Bounds on the lowest ²B₂ and ⁴B₂ levels of three electrons on three charges 3/2 (isosceles triangle with apex angle 90°, R = 1 bohr)

Three electrons move in the continuum around fixed point charges: X(1) and X(3) are each a distance R from X(2), at an angle of 90°, where R = 1. In atomic units Ĥ = h₁ + h₂ + h₃ + 1/r₁₂ + 1/r₁₃ + 1/r₂₃, with h = −∇²/2 − (3/2)/r_X(1) − (3/2)/r_X(2) − (3/2)/r_X(3). Energies omit the Coulomb energy among the centres, 2·(9/4)/1 + (9/4)/1.414 ≈ 6.091. The point group is C2v, with X(1) at (0, 0.71, −0.24), X(2) at (0, 0, 0.47) and X(3) at (0, −0.71, −0.24). In each of the sectors ²B₂ (transforming like y) and ⁴B₂, the levels are E₀ ≤ E₁ ≤ …, with each multiplet counted once. Enclose E₀.

Bounds are rounded outwards (lower ones and ρ down, upper ones up). Percentage gaps come from the printed numbers.

The simplest bound unites the centres. With the hydrogen-like g_A = −∇²/2 − 4.5/r_A, h = (1/3)g_X(1) + (1/3)g_X(2) + (1/3)g_X(3), so dropping the repulsion and filling each g's shells gives at least −22.78125 for doublets (1s² 2s) and −15.1875 for quartets (1s 2s 2p). The states of h below −0.47 are counted by the eigenvalues above 1 of its Birman–Schwinger kernel. Expanding that in 1518 Sturmians, with a bound on the rest, shows that eigenvalue number 31 is at most 0.959, so there are only 30: 13×a₁ + 7×b₂ + 7×b₁ + 3×a₂. Gaussian orbitals |i⟩ approximate those, and 5×a₁ + 2×b₂ + a₂ + 2×b₁ more allow for correlation. Bounds on their residuals prove h ≥ Σ eᵢ|i⟩⟨i| − 0.47(1 − P), where P projects on all 40. These are the main ones used below, with their radius about the centre of charge, their mean inverse distance from each kind of centre (which shows where they sit) and their e:

orbital | √⟨r²⟩ | ⟨1/r_X(1)⟩ | ⟨1/r_X(2)⟩ | e
1a₁ | 0.863 | 1.24 | 1.59 | −4.305
1b₂ | 1.23 | 1.27 | 0.89 | −2.761
2a₁ | 1.35 | 0.88 | 1.18 | −2.324
1b₁ | 1.60 | 0.71 | 0.77 | −1.947
3a₁ | 2.2 | 0.56 | 0.66 | −1.595
4a₁ | 2.3 | 0.61 | 0.55 | −1.239
2b₂ | 2.5 | 0.54 | 0.53 | −1.192
3b₂ | 2.9 | 0.49 | 0.43 | −1.119
1a₂ | 2.5 | 0.49 | 0.47 | −1.117
5a₁ | 2.7 | 0.44 | 0.47 | −1.066

Without repulsion a configuration has its bare energy, the sum of its e. Bazley's projection restores part of the repulsion: by Cauchy–Schwarz, 1/r₁₂ is at least the operator that is (Q r₁₂ Q)⁻¹ on a set Q of orbital pairs and 0 elsewhere. One use of it is to split Ĥ into pairs, as half the sum of hᵢ + hⱼ + 2/rᵢⱼ. Each term is then above −5.741 (³B₂) as a triplet and −6.645 (¹A₁) as a singlet. That gives (3/4)(−5.741 − 6.645) ≥ −9.290 for doublets, which have on average 3/2 pairs of each kind, and (3/2)(−5.741) ≥ −8.612 for quartets, whose three pairs are all triplets. With the three projected repulsions kept together, a state with an electron outside P is only known to lie above the other two electrons' bound plus that electron's −0.47. That is a ceiling on the bounds, at −7.573 − 0.47 = −8.043 for doublets and −6.383 − 0.47 = −6.853 for quartets. With all pairs in Q, the sectors with the lowest bounds are:

sector | lowest configuration | bare | configurations | E₀ ≥
²B₂ | (1a₁)² 1b₂ | −4.305 − 4.305 − 2.761 = −11.371 | 5325 | −8.871
²A₁ | (1a₁)² 2a₁ | −4.305 − 4.305 − 2.324 = −10.934 | 5790 | −8.527
²B₁ | (1a₁)² 1b₁ | −4.305 − 4.305 − 1.947 = −10.557 | 5325 | −8.330
²A₂ | (1a₁)² 1a₂ | −4.305 − 4.305 − 1.117 = −9.727 | 4880 | ceiling
⁴B₂ | 1a₁ 1b₂ 2a₁ | −4.305 − 2.761 − 2.324 = −9.390 | 2487 | −7.461
⁴A₂ | 1a₁ 1b₂ 1b₁ | −4.305 − 2.761 − 1.947 = −9.013 | 2362 | −7.202
⁴B₁ | 1a₁ 2a₁ 1b₁ | −4.305 − 2.324 − 1.947 = −8.576 | 2487 | ceiling
⁴A₁ | 1a₁ 1b₂ 2b₂ | −4.305 − 2.761 − 1.192 = −8.258 | 2544 | ceiling

The next bare energies in ²B₂ are (1a₁)² 2b₂ at −9.802, (1a₁)² 3b₂ at −9.729 and 1a₁ 1b₂ 2a₁ at −9.390. The next bare energies in ⁴B₂ are 1a₁ 1b₂ 3a₁ at −8.661, 1a₁ 1b₂ 4a₁ at −8.305 and 1a₁ 1b₂ 5a₁ at −8.132. With Q limited to pairs of the lowest orbitals (36 s in all), the ceiling and the first two levels' bounds are:

orbitals | ²B₂ ceiling | E₀ ≥ | E₁ ≥ | ⁴B₂ ceiling | E₀ ≥ | E₁ ≥
2 | −8.160 | −9.084 | −8.883 | −7.100 | −8.769 | −8.040
3 | −8.146 | −9.067 | −8.869 | −6.913 | −8.039 | −7.683
4 | −8.142 | −9.062 | −8.865 | −6.913 | −8.039 | −7.683
6 | −8.120 | −9.025 | −8.843 | −6.898 | −7.563 | −7.495
9 | −8.117 | −9.006 | −8.306 | −6.889 | −7.545 | −7.486
13 | −8.112 | −9.001 | −8.301 | −6.889 | −7.538 | −7.240
30 | −8.102 | −8.981 | ceiling | −6.882 | −7.524 | −7.138
35 | −8.092 | −8.949 | ceiling | −6.875 | −7.497 | −7.126
40 | −8.043 | −8.871 | ceiling | −6.853 | −7.461 | −7.092

For a normalized ψ of K symmetrized correlated Gaussians, λ = ⟨Ĥ⟩ is an upper bound and r = (Ĥ − λ)ψ is the residual. If λ < ρ ≤ E₁, then (Ĥ − E₀)(Ĥ − ρ) ≥ 0, which gives Temple's E₀ ≥ λ − ‖r‖²/(ρ − λ). Even with half its kinetic energy, h is certified to stay above −5.7. So with T the electrons' kinetic energy and any s > 0, Ĥ + c ≥ (T + s)/2 for c = 17.1 + s/2. Dividing the product by Ĥ + c discounts the residual's short wavelengths, and gives the weighted bound E₀ ≥ λ − μ(ρ + c)/(ρ − λ) for a certified μ ≥ 2⟨r|(T + s)⁻¹|r⟩. Both norms are rounded up far enough to cover the rounding of λ.

²B₂ has ρ = −8.043, s = 5 and c = 19.6:

K | λ | ‖r‖² | μ | Temple's bound | weighted bound | seconds
2 | −8.530 | 7.39 | 0.347 | −23.8 | −16.765 | 0.2
4 | −8.660 | 5.58 | 0.170 | −17.71 | −11.845 | 0.4
8 | −8.721 | 4.40 | 0.0914 | −15.22 | −10.279 | 1.0
16 | −8.763 | 2.71 | 0.0363 | −12.53 | −9.346 | 2.4
32 | −8.776 | 2.08 | 0.0132 | −11.62 | −8.985 | 7.0
64 | −8.7819 | 1.03 | 0.00424 | −10.18 | −8.8483 | 24
128 | −8.7834 | 0.516 | 0.00109 | −9.481 | −8.8005 | 91

In the last row ρ − λ = 0.7404, so the weighted bound subtracts 0.00109·11.557/0.7404 ≤ 0.0171.

⁴B₂ has ρ = −7.092, s = 5 and c = 19.6:

K | λ | ‖r‖² | μ | Temple's bound | weighted bound | seconds
2 | −7.027 | 6.59 | 0.387 | no bound | no bound | 0.2
4 | −7.254 | 5.65 | 0.214 | −42.2 | −23.777 | 0.5
8 | −7.355 | 4.23 | 0.102 | −23.5 | −12.207 | 1.1
16 | −7.399 | 3.16 | 0.0472 | −17.7 | −9.323 | 2.6
32 | −7.419 | 2.01 | 0.0161 | −13.57 | −8.035 | 8.0
64 | −7.425 | 1.03 | 0.00467 | −10.52 | −7.601 | 25
128 | −7.4275 | 0.603 | 0.00125 | −9.23 | −7.4742 | 91

In the last row ρ − λ = 0.3355, so the weighted bound subtracts 0.00125·12.508/0.3355 ≤ 0.0467.

Here are the lower bounds together. In brackets is each one's gap to the best upper bound, relative to the ionization energy (the ion's ground energy, from a separate trial function, less this level's upper bound: −7.521 + 8.783 = 1.262 for ²B₂) and the mean electron repulsion (1.810 for ⁴B₂).

method | ²B₂ | ⁴B₂
united centres | −22.782 (1109%) | −15.188 (429%)
bare | −11.371 (205%) | −9.390 (108%)
pairs | −9.290 (40%) | −8.612 (65%)
Bazley, 40 orbitals | −8.871 (6.9%) | −7.461 (1.9%)
Temple | −9.481 (55%) | −9.23 (100%)
weighted | −8.8005 (1.4%) | −7.4742 (2.6%)
E₀ ∈ | [−8.8005, −8.7834] | [−7.461, −7.4275]

⁴B₂ − ²B₂ is in [1.3224, 1.3730], and the first row whose bound on ⁴B₂ proves that order is "pairs". Adding at least 6.090 for the centres puts ²B₂ above −2.711, at least 0.664 above separated centres with one 1s electron on a charge 3/2, one 1s electron on another charge 3/2 and one 1s electron on another charge 3/2 (−9/8 − 9/8 − 9/8 = −3.375). Adding at least 6.090 for the centres puts ⁴B₂ above −1.371, at least 2.004 above separated centres with one 1s electron on a charge 3/2, one 1s electron on another charge 3/2 and one 1s electron on another charge 3/2. The lowest doublet is ²B₂, as the same methods give ²A₁ ≥ −8.527, ²B₁ ≥ −8.330 and at least −8.043 in every other sector. The lowest quartet is ⁴B₂, as the same methods give ⁴A₂ ≥ −7.202 and at least −6.853 in every other sector. The last trial functions have these means, which are not bounds (Σ runs over the electrons or their pairs, and equivalent centres are averaged):

state | kinetic energy | r₁₂ | Σ1/rᵢⱼ | Σ1/r_X(1) | Σ1/r_X(2)
²B₂ | 4.726 | 1.62 | 2.345 | 3.448 | 3.673
⁴B₂ | 5.063 | 1.94 | 1.810 | 3.122 | 3.291